Temple's bound with a proved gap for a 12-site piece of the triangular lattice in the Hubbard model

The sites, with one orbital each, lie on a triangular grid:

 1   2   3
   4   5   6   7   8   9
            10  11  12

The 20 nearest-neighbour bonds are 1–2–3, 4–5–6–7–8–9, 10–11–12, 1–4, 2–4, 2–5, 3–5, 3–6, 6–10, 7–10, 7–11, 8–11, 8–12 and 9–12. The Hamiltonian is H = −t Σ hᵢⱼ + U Σ nᵢ↑nᵢ↓, where hᵢⱼ = Σσ (c†ᵢσ cⱼσ + h.c.) hops along a bond. Here t = −1 and U = 1, so energies are in units of |t|.

With five electrons and total spin 1/2, this finite lattice model has 8,580 multiplets, with energies E₀ ≤ E₁ ≤ …. We bound E₀ from both sides, using only products of the Hamiltonian with vectors.

Bounds are rounded outwards: lower ones (including Temple's ρ) down, and upper ones (the mean energies) up. Differences and percentages come from the printed numbers.

Temple's inequality says that a state with mean energy m and variance σ² gives E₀ ≥ m − σ²/(ρ − m), provided that m < ρ ≤ E₁. It follows from ⟨(H − E₀)(H − ρ)⟩ ≥ 0. A Ritz value for E₁ is an upper bound, so it can't serve as ρ. But the repulsion is positive, so no level Eⱼ falls as U grows, and at U = 0 all are known. The one-electron levels are −2.1439, −1.7839, −1.6130, −1.5365, −1, −0.4863, −0.4612, −0.2442, 0.8954, 1.8019, 3.0540 and 3.5177. Listing their occupations from the lowest up, the free doublets begin:

level | occupations | energy
E₀ | 221 | −9.4686
E₁ | 2201 | −9.3921
E₂ | 212 | −9.2977
E₃–E₄ | 2111 | −9.2212
E₅ | 2102 | −9.1447
E₆ | 2021 | −9.0503
E₇ | 2012 | −8.9738
E₈ | 122 | −8.9377
E₉–E₁₀ | 1211 | −8.8612

The free E₁ gives ρ = −9.393, but at U = 1 the best trial state has m = −9.033815, which is above it. So start from E₉ ≥ −8.862 and raise U in steps, with the start and the steps planned from the numerical low spectrum up to the final U. Eⱼ ≥ x means that at most j levels lie below x, so finding i of them in a window under x leaves at most j − i below the window, there and at all larger U. Residuals verify each value to 10⁻⁴ (0.4 s in all, without the planning).

U | known | eigenvalues found below that | conclusion
0.1 | E₉ ≥ −8.862 | −8.8798, −8.9155 | E₇ ≥ −8.916
0.2 | E₇ ≥ −8.916 | −8.9293 | E₆ ≥ −8.930
0.35 | E₆ ≥ −8.930 | −8.9481 | E₅ ≥ −8.949
0.55 | E₅ ≥ −8.949 | −8.9560, −8.9722 | E₃ ≥ −8.973
0.7 | E₃ ≥ −8.973 | −8.9797 | E₂ ≥ −8.980
0.8 | E₂ ≥ −8.980 | −8.98791 | E₁ ≥ −8.989

So ρ = −8.989 is valid at U = 1, whereas such a chain from E₇ or E₈ is estimated to end near −9.07 or −9.05. The trial states are Lanczos vectors grown from the free ground doublet, which has Σ⟨nᵢ↑nᵢ↓⟩ = 0.0069 + 2×0.0135 + 0.0043 + 0.0529 + 0.0970 + 0.0683 + 0.1274 + 0.0262 + 0.0489 + 0.0913 + 0.0074 = 0.5576, and so m ≈ −9.4686 + 1×0.5576. The tridiagonal matrix begins with −8.91, −3.37, −2.31, −1.47, 2.76 on its diagonal and 0.61, 3.02, 3.40, 4.56 beside it. Lehmann's bound is Temple's for the vector of the same Krylov space that makes it highest. Widths are shares of the 0.124 that m gains in all.

Lanczos steps | m ≥ E₀ | σ² | ρ − m | Temple | width | Lehmann | width
0 | −8.910 | 0.375 | −0.079 | no bound | – | no bound | –
1 | −8.977 | 0.107 | −0.012 | no bound | – | no bound | –
2 | −8.9985 | 0.0473 | 0.0095 | −14.0 | 4033% | −12.9 | 3146%
3 | −9.0075 | 0.0350 | 0.0185 | −10.90 | 1526% | −10.05 | 841%
4 | −9.01195 | 0.0231 | 0.02295 | −10.02 | 813% | −9.48 | 377%
6 | −9.01998 | 0.01517 | 0.03098 | −9.51 | 395% | −9.19 | 137%
8 | −9.0248 | 0.0111 | 0.0358 | −9.34 | 254% | −9.103 | 63%
10 | −9.028 | 0.00812 | 0.039 | −9.24 | 171% | −9.072 | 35%
12 | −9.0304 | 0.00502 | 0.0414 | −9.16 | 105% | −9.056 | 21%
15 | −9.032 | 0.00255 | 0.043 | −9.092 | 48% | −9.043 | 8.9%
20 | −9.0332 | 0.000642 | 0.0442 | −9.048 | 12% | −9.0364 | 2.6%
25 | −9.03367 | 0.000306 | 0.04467 | −9.0406 | 5.6% | −9.03468 | 0.81%
30 | −9.03379 | 0.000043 | 0.04479 | −9.03476 | 0.78% | −9.03405 | 0.21%
40 | −9.033815 | 0.0000022 | 0.044815 | −9.033865 | 0.040% | −9.033824 | 0.0073%

Taking E₀ ≈ −9.033815, after 12 steps the upper bound is off by 0.0034 and Temple's by 0.13. The inequality allows the admixed states to sit at ρ, 0.0448 above E₀, while their typical excitation energy σ²/(m − E₀) is 0.00502/0.0034 ≈ 1.5. The numerical E₁ ≈ −8.919 in place of ρ would narrow Temple's last bracket by a factor of 2.56. Temple's last bound is −9.033865, and Lehmann's best gives −9.033824 ≤ E₀ ≤ −9.033815. This doublet is nondegenerate, with the next at least 0.044815 higher.